Is there a complete gap above band 8 of a face-centred cubic lattice with space group F4̄3c?

An atom in the infinite continuum has H = −∇² + V with

V = 25 sin 2x sin 2y sin 2z − 5 (cos 5x cos 3y cos z − cos 5x cos y cos 3z + cyclic).

Lengths are in units of a/2π and energies of (2πħ/a)²/2m, for a cube of side a. Reciprocal vectors G = (h, j, l) have integer entries that are all even or all odd, and |G|² = h² + j² + l². Bound Δ = min E₉(k) − max E₈(k), over the whole Brillouin zone of the primitive cell. “+ cyclic” adds the two images, under x → y → z → x, of all the terms before it in its sum.

Bounds are rounded outwards (lower ones down, upper ones up), and squared distances are rounded up. Percentages and bounds on Δ come from the printed numbers, unless marked “before rounding” or “by slope”.

Term by term V ≥ −(25×1 + 5×6) = −55, and subdividing the cell proves V ≥ v = −25.1. Treated as separate oscillators (uncertified), the wells give Δ ≈ 14.

well at (in units of π) | per primitive cell | V | curvatures κ | quanta √(2κ) | lowest level
(1/4, 1/4, 3/4) | 8 | −25.0 | 100, 100, 100 | 14.1, 14.1, 14.1 | −3.9

Symmetry and time reversal leave 1/48 of the zone, a polyhedron with corners Γ = (0, 0, 0), L = (1/2, 1/2, 1/2), X = (1, 0, 0), U = (1, 1/4, 1/4), K = (3/4, 3/4, 0) and W = (1, 1/2, 0), where |k|² ≤ 5/4. Plane waves up to a cutoff give upper bounds. On the rest H(k) ≥ d(G) = (|G| − |k|max)² − 25.1. If every d exceeds 2.1, subtracting Σ V|G⟩⟨G|V/(d − 2.1) over them (Schur) gives a lower matrix, whose levels below 2.1 are lower bounds at every k. Where a coarse search puts the edges, the two matrices give:

G² up to | waves | least d | E₈ at (7/8, 5/8, 0) | E₉ at Γ
8 | 27 | (√11 − 1.12)² − 25.1 ≈ −20.3 | ≤ 1.16, no lower bound | ≤ 4.01, no lower bound
16 | 65 | (√19 − 1.12)² − 25.1 ≈ −14.6 | ≤ −2.69, no lower bound | ≤ 3.89, no lower bound
27 | 169 | (√32 − 1.12)² − 25.1 ≈ −4.5 | ≤ −5.54, no lower bound | ≤ 1.52, no lower bound
40 | 283 | (√43 − 1.12)² − 25.1 ≈ 4.5 | [−9.93, −6.09] | [−8.51, 1.25]
56 | 459 | (√59 − 1.12)² − 25.1 ≈ 17.9 | [−6.71, −6.37] | [0.58, 0.96]

With 459 waves, the symmetry points and corners show that Δ ≤ 0.96 + 6.7 = 7.66:

k | levels for V = 0 | lower bands, roughly | E₈ | E₉
Γ | 0, 3 (×8) | −7.1, −6.6, −6.6, −6.6, −6.5, −6.4, −6.4 | [−6.70, −6.37] | [0.58, 0.96]
L | 3/4 (×2), 11/4 (×6), 19/4 (×6) | −6.8, −6.8, −6.5, −6.5, −6.5, −6.4, −6.4 | [−6.74, −6.44] | [0.95, 1.36]
X | 1 (×2), 2 (×4), 5 (×8) | −6.7, −6.7, −6.6, −6.5, −6.5, −6.5, −6.4 | [−6.70, −6.35] | [1.15, 1.62]
W | 5/4 (×4), 13/4 (×4), 21/4 (×8) | −6.7, −6.7, −6.7, −6.6, −6.4, −6.4, −6.4 | [−6.72, −6.38] | [1.19, 1.65]
U | 9/8 (×3), 17/8 (×2), 25/8, 33/8 (×4) | −6.7, −6.7, −6.7, −6.5, −6.5, −6.4, −6.4 | [−6.71, −6.37] | [1.11, 1.59]

In between, use that H(k) − |k|² is affine in k. Cut the domain into eight cells and freeze the eight lowest states of each centre. Their top Ritz value is at least E₈ and convex in k, so the corners prove E₈ ≤ −5.97:

corners (worst 6 cells) | top Ritz value there
Γ, L, K, (1/2, 1/4, 0) | −5.97, −6.25, −6.11, −6.33
Γ, X, (1/2, 1/8, 1/8), (1/2, 1/4, 0) | −6.02, −6.09, −6.36, −6.34
Γ, L, (1/2, 1/8, 1/8), (1/2, 1/4, 0) | −6.11, −6.20, −6.34, −6.31
(1/2, 1/4, 0), L, K, W | −6.24, −6.22, −6.27, −6.26
(1/2, 1/4, 0), X, U, W | −6.22, −6.25, −6.32, −6.29
(1/2, 1/4, 0), L, U, W | −6.24, −6.23, −6.28, −6.25

For E₉, cut the domain afresh, and in each cell add to the lower matrix a large multiple of the projector on the centre's eight lowest states. That has rank eight, so the least eigenvalue μ is still at most E₉. For any point c, μ − |k − c|² is concave in k, so its least value at the corners bounds the whole cell. With rounded entries this gives E₉ ≥ 0.31:

corners (worst 6 cells) | μ there | c | squared distance to c | least difference
Γ, L, K, (1/2, 1/4, 0) | 0.36, 0.88, 1.08, 0.79 | (0.13, 0.13, 0) | 0.04, 0.53, 0.77, 0.16 | 0.31
Γ, X, (1/2, 1/8, 1/8), (1/2, 1/4, 0) | 0.35, 1.14, 0.78, 0.79 | (0.11, 0, 0) | 0.02, 0.80, 0.19, 0.22 | 0.33
Γ, L, (1/2, 1/8, 1/8), (1/2, 1/4, 0) | 0.44, 0.91, 0.78, 0.79 | (0.09, 0.09, 0.09) | 0.03, 0.51, 0.18, 0.21 | 0.40
(1/2, 1/4, 0), L, K, W | 0.77, 0.79, 1.15, 1.16 | (0.5, 0.37, 0.23) | 0.07, 0.09, 0.26, 0.32 | 0.70
(1/2, 1/4, 0), L, U, W | 0.78, 0.80, 1.09, 1.14 | (0.5, 0.37, 0.23) | 0.07, 0.09, 0.27, 0.32 | 0.71
(1/2, 1/8, 1/8), L, U, (1/2, 1/4, 0) | 0.77, 0.86, 1.09, 0.78 | (0.5, 0.3, 0.21) | 0.04, 0.13, 0.26, 0.05 | 0.73

Conversely, E₈ ≥ −6.70 at X and E₉ ≤ 0.96 at Γ, so Δ ≤ 7.66. The slack is the distance to that, as a share of its size. Now bisect the worst cell repeatedly, each half keeping its parent's bound if that is better. Here the corner values and distances aren't rounded. For comparison, the last column uses only that √(E + 25.1) has slope at most 1 in k, with at least as many cells.

cells | max E₈ ≤ | min E₉ ≥ | Δ ≥ | slack | time | Δ ≥, by slope
3 + 3 | −5.64 | 0.06 | 5.70 | 26% | 2.0 s | −7.28
8 + 8 | −5.97 | 0.33 | 6.30 | 18% | 6.9 s | −3.88
40 + 8 | −6.27 | 0.33 | 6.60 | 14% | 12 s | 1.48

So 6.60 ≤ Δ ≤ 7.66, and the gap is complete. Before rounding, the cutoff's uncertainty in the two levels behind the upper bound makes up 68% of this interval. The cells that could still hold the edges are too spread out to locate them.

The same proof at other depths gives:

V scaled by | max E₈ | min E₉ | Δ
0.25 | [2.99, 3.06] | [3.39, 3.42] | [0.33, 0.43]
0.5 | [0.23, 0.37] | [3.05, 3.20] | [2.68, 2.97]
0.75 | [−2.98, −2.83] | [2.20, 2.34] | [5.03, 5.32]
1 | [−6.70, −6.27] | [0.33, 0.96] | [6.60, 7.66]